Delsarte–Yudin and Cohn–Woo three-point bounds for 24 axes on ℝP³ with the Riesz repulsion 1/r⁵

N = 24 undirected axes in ℝ⁴ act as classical particles. Two at an angle θ have the distance r = sin θ. (As unit quaternions they are orientations of a rigid body, and θ is half the rotation angle.) The energy E sums 1/r⁵ over all 276 pairs, and E₀ is its minimum.

Bounds are rounded outwards (lower ones down, upper ones up). The percentages that pairs and triples leave or close come from the printed bounds.

With t = cos²θ, a pair has f(t) = 1/(1 − t)^(5/2). The zonal polynomials of ℝP³ are P₁ = (4t − 1)/3, P₂ = (16t² − 12t + 1)/5, P₃ = (64t³ − 80t² + 24t − 1)/7, P₄ = (256t⁴ − 448t³ + 240t² − 40t + 1)/9, … By the addition theorem, each structure factor S_k = 1 + (1/12) Σ_pairs P_k(t) is a sum of squares. For h = Σ c_k P_k,
E = 288 c₀ − 12 h(1) + Σ_pairs (f − h) + 12 Σ_(k≥1) c_k S_k,
so E₀ ≥ 288 c₀ − 12 h(1) if h ≤ f and c₁, c₂, … ≥ 0.

Where should h touch f? The uniform moments are ⟨t^j⟩ = 1/4, 1/8, 5/64, 7/128, … If S₁ to S_m vanished, a particle's 23 partners would have Σ t^j = 24⟨t^j⟩ − 1 = 5, 2, 7/8, 5/16, … up to j = m. Rule m, the Gauss or Radau quadrature for these sums, puts w partners at each root t of a polynomial. As f's derivatives are nonnegative, its Hermite interpolant there is an h ≤ f. Each has c_k ≥ 0, and proves E₀ ≥ 12 Σ w f. The last column is the rule's own 1 + Σ w P_(m+1)(t), which no real configuration can make negative. All entries are calculated from the unrounded t and w.
m | polynomial | t (w) | f(t) | lower bound | S_(m+1)
1 | 23t − 5 | 5/23 (23) | 1.846 | 509 | −2.9
2 | t(5t − 2) | 0 (10.5), 2/5 (12.5) | 1.000, 3.586 | 663.9 | −0.69
3 | 56t² − 27t + 1 | 0.040 (12.86), 0.442 (10.14) | 1.109, 4.294 | 693.69 | 2.1
At m = 4, the rule has a root outside (0, 1). Rule 3 has S₅ = 1.9, S₆ = −0.93, S₇ = 2.0, S₈ = 1.0, S₉ = 1.3. Imposing S_k ≥ 0 up to k = 16 gives 696.21.

For an explicit h of degree 3, round the nodes to 0.05, 0.05, 0.45, 0.45 (doubled where h is tangent). Calculated unrounded and shown to 4 decimals, f's divided differences are
order 0: 1.1368, 1.1368, 4.4575, 4.4575
order 1: 2.9916, 8.3018, 20.2615
order 2: 13.2753, 29.8992
order 3: 41.5598
h = 1.1368 + 2.9916(t − 0.05) + 13.2753(t − 0.05)² + 41.5598(t − 0.05)²(t − 0.45)
= 0.9737 + 3.6382t − 9.5826t² + 41.5598t³
= 3.9323 + 14.8715 P₁ + 13.2397 P₂ + 4.5456 P₃.
Here f − h = (t − 0.05)²(t − 0.45)² f⁽⁴⁾(ξ)/24 ≥ 0, h(1) = 36.5891 and E₀ ≥ 693.4.

Could real particles follow rule 3? Call its shells A, B. The polynomials ℓ_a = Σ ℓ_ak P_k that are 1 on shell a and 0 on the others are 0.4778 − 1.869 P₁, 0.5222 + 1.869 P₁. Sums of their products would be uniform averages, so a pair in shell c, at t, would carry 24 Σ ℓ_ak ℓ_bk P_k(t)/n_k − ℓ_a(1)δ_bc − ℓ_b(1)δ_ac triangles with the other sides a and b, where n_k = 1, 9 counts harmonics. The table uses the unrounded t and ℓ.
ab on c | Gram determinant (best signs) | count
AA on A | 0.895 | 5.657
AB on A | 0.531 | 6.2
BB on A | 0.254 | 3.943
AA on B | 0.531 | 7.859
AB on B | 0.254 | 4.998
BB on B | 0.262 | 4.145
The counts aren't all integers.

For three distinct particles x, y, z let u = x·y, v = x·z, p = y·z − uv and q = (1 − u²)(1 − v²). The zonal polynomials of the azimuths about x become Q₀ = 1, Q₁ = p, Q₂ = (3p² − q)/2, Q₃ = (5p³ − 3pq)/2, Q₄ = (35p⁴ − 30p²q + 3q²)/8, Q₅ = (63p⁵ − 70p³q + 15pq²)/8, … Averaged over triples, for i, j of the parity of k, M_k[i, j] = 22⟨u^i v^j Q_k⟩ + ⟨u^(i+j) (1 − u²)^k⟩ is positive semidefinite, by the same addition theorem, and the Gram determinant requires q ≥ p². A semidefinite program adds this up to total degree D, and interval arithmetic verifies its bound.
D | moments | nearest shells t (w) with w > 0.06, uncertified | lower bound | seconds
12 | 33 | 0 (5.7), 0.09 (7.6), 0.45 (9.7) | no gain | 0.3
16 | 63 | 0 (4.8), 0.04 (4.3), 0.13 (4.5), 0.45 (9.1), 0.52 (0.4) | 697.91 | 1.6
20 | 107 | 0 (6.1), 0.07 (4.1), 0.14 (3.1), 0.33 (1), 0.46 (8.6) | 699.11 | 7.9
24 | 168 | …, 0.02 (2.4), 0.11 (5.1), 0.24 (1), 0.44 (3.9), 0.47 (5.2) | 699.43 | 36

The best of 1000 numerical descents has, numerically, the same distances around every particle. Its pairs lie at t = 0 (×60), 0.033 (×48), 1/8 (×48), 3/8 (×48), 0.467 (×48), 1/2 (×24), where f = 1.000, 1.089, 1.396, 3.238, 4.810, 5.657 (at the unrounded t). Its verified energy gives 699.43 ≤ E₀ ≤ 701.39. Pairs alone leave 0.74% of the upper bound. Triples close 0% of that at D = 12, 32.8% at D = 16, 56.0% at D = 20 and 62.2% at D = 24, leaving 0.28%.

At D = 20 the gain over pairs (uncertified) falls to 94% without M₀, 60% without M₁, 60% without M₂, 71% without M₃ and 92% without M₄. It stays above 95% without any one of q ≥ p² and M₅. These tests don't cover the other constraints. At D = 24, S₁ to S₇ are 0, 0, 0.0056, 2.3, 1.2, 0.43, 0.49 in the relaxed optimum (where 0 means under 10⁻⁴) and 0, 0, 0, 2.3, 1.1, 0.35, 0.80 in the trial. On the trial, the certificate's slack comes from penalized triangles (41%), M₄ (19%), M₂ (18%), M₅ (8%), M₆ (6%) and smaller terms (8%). No pair's slack can exceed the gap, so interval bounds on it show that a ground state has every r ≥ 0.41.